Random isotopes in a harmonic Laves graph: the zero-point energy

Atoms of mass 1 on the infinite Laves graph (the cubic (10,3)-a net) have one displacement x each. A site has 3 neighbours. A bond costs ½K(x_i − x_j)², with K = 1. Independently, with probability 3/4, each atom has its mass multiplied by 2.
Bound the quantum ground-state energy per atom, e, with ħ = 1.

Bounds and ranges, including those in percent, are rounded outwards (lower ends down, upper ends up). Gaps and other percentages come from the printed bounds.

Let ξ = 1 or 1/2 be the factor on an atom's inverse mass, so that ξ_k = ⟨ξᵏ⟩ = 5/8, 7/16, 11/32, 19/64, 35/128. With D the force-constant matrix in mass-weighted coordinates, e = ½ tr √D per atom. This is 0.819094 to 0.819173 if every ξ = 1, and 0.579187 to 0.579243 if every ξ = 1/2. It is jointly concave in the ξ's and, as a trace norm, jointly convex in their square roots. By Jensen's inequality, the uniform crystal with ξ = 5/8 gives e ≤ 0.64762, and that with ξ = 0.6089 ≤ ⟨√ξ⟩² gives e ≥ 0.63915. The latter is also the energy of two pure domains, up to rounding.

At most μ₀ = 1 mode per atom can have ω > 0. The moments μ_k = tr Dᵏ per atom are sums over closed walks on the atoms. Staying has the weight 3/m, and stepping along a bond −K/m. Using one atom j times brings a factor ξ_j:
μ₁ = 3ξ₁ = 15/8
μ₂ = 9ξ₂ + 3ξ₁² = 327/64
μ₃ = 27ξ₃ + 27ξ₁ξ₂ = 2133/128
μ₄ = 81ξ₄ + 108ξ₁ξ₃ + 57ξ₂² + 12ξ₁²ξ₂ = 7707/128
μ₅ = 243ξ₅ + 405ξ₁ξ₄ + 450ξ₂ξ₃ + 90ξ₁²ξ₃ + 90ξ₁ξ₂² = 118845/512

Now 2e sums ω over the modes, and μ_k sums ω²ᵏ. By Hölder's inequality, e ≤ ½√(μ₀μ₁) ≤ 0.6847 and e ≥ ½√(μ₁³/μ₂) ≥ 0.5679. Polynomials that are nonnegative for ω ≥ 0 and have no odd power beyond ω, summed over the modes, do better:
(ω − 1)²(ω − 2)²(ω² + 6ω + 11) = ω⁶ − 12ω⁴ + 75ω² − 108ω + 44 ≥ 0, so 216e ≤ 44μ₀ + 75μ₁ − 12μ₂ + μ₃, or e ≤ 0.6481.
ω(ω − 1.5)²(ω − 2)²(244ω³ + 1708ω² + 4309ω + 4116) = 244ω⁸ − 3194ω⁶ + 16155.25ω⁴ − 47655ω² + 37044ω ≥ 0, so 74088e ≥ 47655μ₁ − 16155.25μ₂ + 3194μ₃ − 244μ₄, or e ≥ 0.6120.

Such polynomials with n double roots need the moments up to μ_2n, and the best roots are Gauss nodes. The moments are exact, from an expansion in the fluctuations of ξ with the listed number of terms.
n | μ_2n/μ_(2n−1) | terms | e ≥ | e ≤ | gap/upper bound | seconds from n − 1 to n
2 | 3.61 | 60 | 0.6179 | 0.6475 | 4.6% | 0.003
3 | 4.03 | 276 | 0.6308 | 0.6419 | 1.7% | 0.004
4 | 4.26 | 1228 | 0.6357 | 0.6406 | 0.76% | 0.008
5 | 4.40 | 5326 | 0.63786 | 0.64014 | 0.36% | 0.02
6 | 4.51 | 22730 | 0.63866 | 0.63998 | 0.21% | 0.08
8 | 4.66 | 406478 | 0.63926 | 0.63981 | 0.086% | 2
9 | 4.72 | 1711246 | 0.63942 | 0.63978 | 0.056% | 9
In all, 0.63942 ≤ e ≤ 0.63978.

The random mixture lies 0.03% to 0.10% above two pure domains, so zero-point motion strictly favours demixing. At other probabilities, with n = 8 or the domains for the lower bound:
probability | μ₁ | μ₂ | e ≥ | e ≤ | excess over domains
0.1 | 2.85 | 11.0325 | 0.79511 | 0.79549 | at most 0.049%
0.25 | 2.625 | 9.609375 | 0.75934 | 0.75977 | 0.01% to 0.09%
0.5 | 2.25 | 7.3125 | 0.69945 | 0.69996 | 0.03% to 0.12%
0.9 | 1.65 | 3.8325 | 0.60317 (domains) | 0.60355 | at most 0.062%